A Delsarte–Yudin test of the axes through a cyclic code of length 16 and dimension 7 over GF(3) as a ground state of exp(−r²) on ℝP³¹

N = 2187 undirected axes in ℝ³² act as classical particles. Two at an angle θ have the distance r = sin θ. The energy E sums exp(−r²) over all 2390391 pairs, and E₀ is its minimum. The candidate is the axes through the sequences of length 16 over GF(3) that obey the linear recurrence with characteristic polynomial z⁷ + 2z⁶ + z⁵ + z⁴ + 2z³ + 1, with each symbol replaced by a vertex of an equilateral triangle centred at 0 and the whole vector normalized.

Bounds are rounded outwards (lower ones down, upper ones up). Unlike other decimals, differences from a bound (also as percentages) use its printed value, and shares of the slack are rounded so that they add up.

Words that differ in w places have the inner product 1 − (3/32)w. The code is linear, and listing it gives each word's partners as 16 at w = 6, 160 at w = 7, 320 at w = 9, 816 at w = 10, 360 at w = 12, 480 at w = 13, 32 at w = 15, 2 at w = 16. For axes these inner products are squared.

With t = cos²θ, a pair has f(t) = exp(t − 1). The zonal polynomials of ℝP³¹ are P₁ = (32t − 1)/31, P₂ = (408t² − 68t + 1)/341, P₃ = (3648t³ − 1368t² + 108t − 1)/2387, … Decimals are calculated from unrounded values, and then rounded.
t | partners n | f | P₁ | P₂ | P₃
1/256 | 816 | 0.36931928 | −7/248 | 6067/2793472 | −0.00025085
1/64 | 360 | 0.3736727 | −1/62 | 19/174592 | 215/1396736
25/1024 | 320 | 0.37697141 | −7/992 | −1763/1441792 | 0.00036632
49/1024 | 480 | 0.38591103 | 17/992 | −0.0038700 | 0.00060129
121/1024 | 160 | 0.41402209 | 89/992 | −0.0039248 | −0.00055321
169/1024 | 32 | 0.43389143 | 137/992 | 0.0026112 | −0.0016918
49/256 | 16 | 0.44548409 | 41/248 | 24019/2793472 | −0.0020383
1/4 | 2 | 0.47236655 | 7/31 | 19/682 | −5/4774
So E/N = ½ Σ n f = 414.97769. The candidate's structure factors S_k = 1 + Σ n P_k are S₁ = 0, S₂ = 0.21138, S₃ = 1.0792, so it's a 1-design. Any configuration's S_k are sums of squares, and for h = Σ c_k P_k,
2E/N = 2187c₀ − h(1) + Σ n (f − h) + Σ_(k≥1) c_k S_k.
A bound needs h ≤ f and c₁, c₂, … ≥ 0.

In an ideal 2-design, the 2186 partners would have Σt = 2155/32, Σt² = 5473/1088. Radau quadrature puts them at 0 and the root of 73270t − 5473, that is at 0, 0.0747, with weights 1284.43, 901.57. Let h touch f nearby. The divided differences of f at 0, 1/13, 1/13 are
order 0: 0.36787944, 0.39729471, 0.39729471
order 1: 0.38239854, 0.39729471
order 2: 0.1936503
Newton's products expand as
t = 1/32 + (31/32) P₁
t(t − 1/13) = 5/14144 + (217/2496) P₁ + (341/408) P₂
So h = 0.37989785 + 0.38728437 P₁ + 0.16184988 P₂. The slack f − h = t(t − 1/13)² f⁽³⁾(ξ)/6 is nonnegative, like every derivative of f. Hence E₀/N ≥ (2187c₀ − h(1))/2 ≈ (2187 × 0.37989785 − 0.9290321)/2, and
414.9537 ≤ E₀/N ≤ 414.9777.

These bounds differ by 0.0240, which is 9.2% of the 0.261 saved over random positions. Of the slack, 2.3% comes from t = 1/256, 2.8% from t = 1/64, 2.9% from t = 25/1024, 2.6% from t = 49/1024, 4.4% from t = 121/1024, 5.7% from t = 169/1024, 5.6% from t = 49/256, 2.1% from t = 1/4 and 71.6% from S₂.

Lower degrees give 414.67 (degree 1, contacts at 0.031).